Bounds on the magnetization curve of the mixed-spin (1, 1/2) Heisenberg antiferromagnet on the bond-decorated triakis triangular lattice, J = (1, 1, 1)

Spins 1 (A sites) and 1/2 (B, C and D sites) sit on the infinite triakis triangular lattice with an extra site on every bond. Its 2D cell has twelve sites (A, B1, B2, C1 to C3, D1 to D6), and C1(0,−1) is C1 shifted by (0,−1) cells. Each cell's 18 bonds form three symmetry classes:
class 1, J₁ = 1: A–C1, A–C1(0,−1), A–C2, A–C2(1,0), A–C3, A–C3(−1,1) (making a connected net)
class 2, J₂ = 1: A–D1, A–D2, A–D3, A–D4, A–D5, A–D6(−1,0) (making six-arm stars)
class 3, J₃ = 1: B1–D1, B1–D2(0,1), B1–D6, B2–D3, B2–D4(0,−1), B2–D5(−1,0) (making three-arm stars)
H = Σ J Sᵢ·Sⱼ − h Σ Sᶻᵢ counts each bond once, with ħ = 1. Bound the ground-state energy per site e at every h ≥ 0, and the field h* at which all spins become polarized.

Decimal bounds and ranges are rounded outwards (lower ends down, upper ends up). Gaps come from the rounded bounds.

Let c₁, c₂, c₃ be the mean of ⟨S·S⟩ over each class, and m that of ⟨Sᶻ⟩, which by site letter is m = (1/12)m(A) + (1/6)m(B) + (1/4)m(C) + (1/2)m(D). Then e = (1/2)c₁ + (1/2)c₂ + (1/2)c₃ − hm. A piece with total spin T has Tᶻ ≤ T, so any rising line under its levels, plotted against T, is an operator inequality in Tᶻ. Averaged over the piece's symmetry copies, it holds for these means in any state. S₁, S₂, … are a piece's spins as listed, and a sum of spins shares its letter with its quantum number.

The bond C1–A has levels −1, 1/2 at T = 1/2, 3/2, so c₁ ≥ max[−1, (3/2)m(A) + (3/2)m(C) − 7/4].
The bond D1–A likewise gives c₂ ≥ max[−1, (3/2)m(A) + (3/2)m(D) − 7/4].
The bond B1–D1 has levels −3/4, 1/4 at T = 0, 1, so c₃ ≥ max[−3/4, m(B) + m(D) − 3/4].
(a) On the four-arm star {A, C1, C2, C3, D1}, K = S₂+S₃+S₄+S₅ and T = S₁+K give S₁·K = (1/2)T(T+1) − (1/2)K(K+1) − 1. Its lowest level for each T is −2, −3, −1, 2 at T = 0, 1, 2, 3, and Tᶻ averages to m(A) + 3m(C) + m(D). So
  3c₁ + c₂ ≥ max[−3, 2m(A) + 6m(C) + 2m(D) − 5, 3m(A) + 9m(C) + 3m(D) − 7].
(b) On the six-arm star {A, D1, D2, D3, D4, D5, D6(−1,0)}, K = S₂+…+S₇ and T = S₁+K give S₁·K = (1/2)T(T+1) − (1/2)K(K+1) − 1. Its lowest level for each T is −2, −3, −4, −1, 3 at T = 0, 1, 2, 3, 4, and Tᶻ averages to m(A) + 6m(D). So
  6c₂ ≥ max[−4, 3m(A) + 18m(D) − 10, 4m(A) + 24m(D) − 13].
(c) The six-arm star {A, C1, C2, C3, C1(0,−1), C2(1,0), C3(−1,1)} has the levels of (b), and Tᶻ averages to m(A) + 6m(C). So
  6c₁ ≥ max[−4, 3m(A) + 18m(C) − 10, 4m(A) + 24m(C) − 13].
(d) On the three-arm star {B1, D1, D6, D2(0,1)}, K = S₂+S₃+S₄ and T = S₁+K give S₁·K = (1/2)T(T+1) − (1/2)K(K+1) − 3/8. Its lowest level for each T is −3/4, −5/4, 3/4 at T = 0, 1, 2, and Tᶻ averages to m(B) + 3m(D). So
  3c₃ ≥ max[−5/4, 2m(B) + 6m(D) − 13/4].

Minimizing e under these, with c₁ ≤ 1/2, c₂ ≤ 1/2, c₃ ≤ 1/4, |m(A)| ≤ 1, |m(B)| ≤ 1/2, |m(C)| ≤ 1/2 and |m(D)| ≤ 1/2, gives a broken line:
h | optimal c₁, c₂, c₃ | optimal m(A), m(B), m(C), m(D) | e ≥
0 to 24/11 | −2/3, −2/3, −5/12 | −1/3, 0, 7/18, 1/3 | −7/8 − (17/72)h
24/11 to 8/3 | −2/3, −2/3, −1/12 | −1/2, 1/4, 5/12, 5/12 | −17/24 − (5/16)h
8/3 to 6 | −2/3, −2/3, 1/4 | −1, 1/2, 1/2, 1/2 | −13/24 − (3/8)h
6 to 8 | −1/6, −1/6, 1/4 | 0, 1/2, 1/2, 1/2 | −1/24 − (11/24)h
above 8 | 1/2, 1/2, 1/4 | 1, 1/2, 1/2, 1/2 | 5/8 − (13/24)h
As e is concave in h, and its slope is at least −13/24, only the corners need proof, each by a positive combination of the inequalities:
  h = 0: e = (1/2)c₂ + (1/2)c₁ + (1/2)c₃ ≥ −1/3 − 1/3 − 5/24 = −7/8
  h = 24/11: e = (1/11)(c₃ − m(B) − m(D)) + (1/11)(3c₁ + c₂ − 2m(A) − 6m(C) − 2m(D)) + (9/22)c₂ + (5/22)c₁ + (3/22)(3c₃ − 2m(B) − 6m(D)) ≥ −3/44 − 5/11 − 3/11 − 5/33 − 39/88 = −367/264
  h = 8/3: e = (1/3)(c₃ − m(B) − m(D)) + (5/18)c₂ + (1/9)(2c₂ − m(A) − 6m(D)) + (5/18)c₁ + (1/9)(2c₁ − m(A) − 6m(C)) + (1/18)(3c₃ − 2m(B) − 6m(D)) ≥ −1/4 − 5/27 − 10/27 − 5/27 − 10/27 − 13/72 = −37/24
  h = 6: e = (1/2)(−m(B)) + (−m(D)) + (1/2)(c₃ − m(B) − m(D)) + (1/4)(2c₂ − m(A) − 6m(D)) + (1/4)(2c₁ − m(A) − 6m(C)) ≥ −1/4 − 1/2 − 3/8 − 5/6 − 5/6 = −67/24
  h = 8: e = (5/6)(−m(B)) + (3/2)(−m(D)) + (1/2)(c₃ − m(B) − m(D)) + (1/6)(3c₂ − 2m(A) − 12m(D)) + (1/6)(3c₁ − 2m(A) − 12m(C)) ≥ −5/12 − 3/4 − 3/8 − 13/12 − 13/12 = −89/24

Trial states give upper bounds. In the cone state the spins have azimuth 0° at A, 0° at B1, 0° at B2, 180° at C1, 180° at C2, 180° at C3, 180° at D1, 180° at D2, 180° at D3, 180° at D4, 180° at D5, 180° at D6 in every cell, and one polar angle θ. So e ≤ −(5/8) sin²θ + (5/8) cos²θ − (13/24)h cos θ, which is least at cos θ = (13/60)h, up to 1.
State 1 has A and B1 down and the rest up: c₁ = −1/2, c₂ = −1/2, c₃ = 0 and m = 7/24, so e ≤ −1/2 − (7/24)h.
State 2 has A down and the rest up: c₁ = −1/2, c₂ = −1/2, c₃ = 1/4 and m = 3/8, so e ≤ −3/8 − (3/8)h.
State 3 has all spins up: c₁ = 1/2, c₂ = 1/2, c₃ = 1/4 and m = 13/24, so e ≤ 5/8 − (13/24)h.

The pieces are added one at a time below. Gaps are relative to 0.625, the size of the trial energy at h = 0. The last column is what the inequalities allow once e is at most the trial energy, before that is rounded.
h | e ≥ from bonds | with (a) | with (b) | with (c) | with (d) | e ≤ | gap | m over its saturated value
0 | −1.375 | −1.209 | −1.098 | −1.042 | −0.875 | −0.625 (cone) | 40% | ≤ 0.64
2 | −1.959 | −1.625 | −1.514 | −1.459 | −1.348 | −1.125 (state 2) | 36% | 0.23 to 0.77
4 | −2.709 | −2.209 | −2.098 | −2.042 | −2.042 | −1.875 (state 2) | 27% | 0.49 to 0.85
6 | −3.625 | −3.125 | −2.848 | −2.792 | −2.792 | −2.625 (state 3) | 27% | 0.60 to 1.00

Above h = 8 the lower bound equals the polarized state's energy, so h* ≤ 8. The cone is lower than that state up to h = 60/13. Small tilts εu, with u = 6, 0, 0, −2, −2, −2, −1, −1, −1, −1, −1, −1 on A, B1, B2, C1, C2, C3, D1, D2, D3, D4, D5, D6, do better. As Σ(uᵢ − uⱼ)² is 384, 294 and 6 by class, they change a cell's energy by ε²/2 times hΣSᵢuᵢ² − ΣJSᵢSⱼ(uᵢ − uⱼ)² = 45h − 681/2, which is negative for h < 227/30. So 7.566 ≤ h* ≤ 8.000.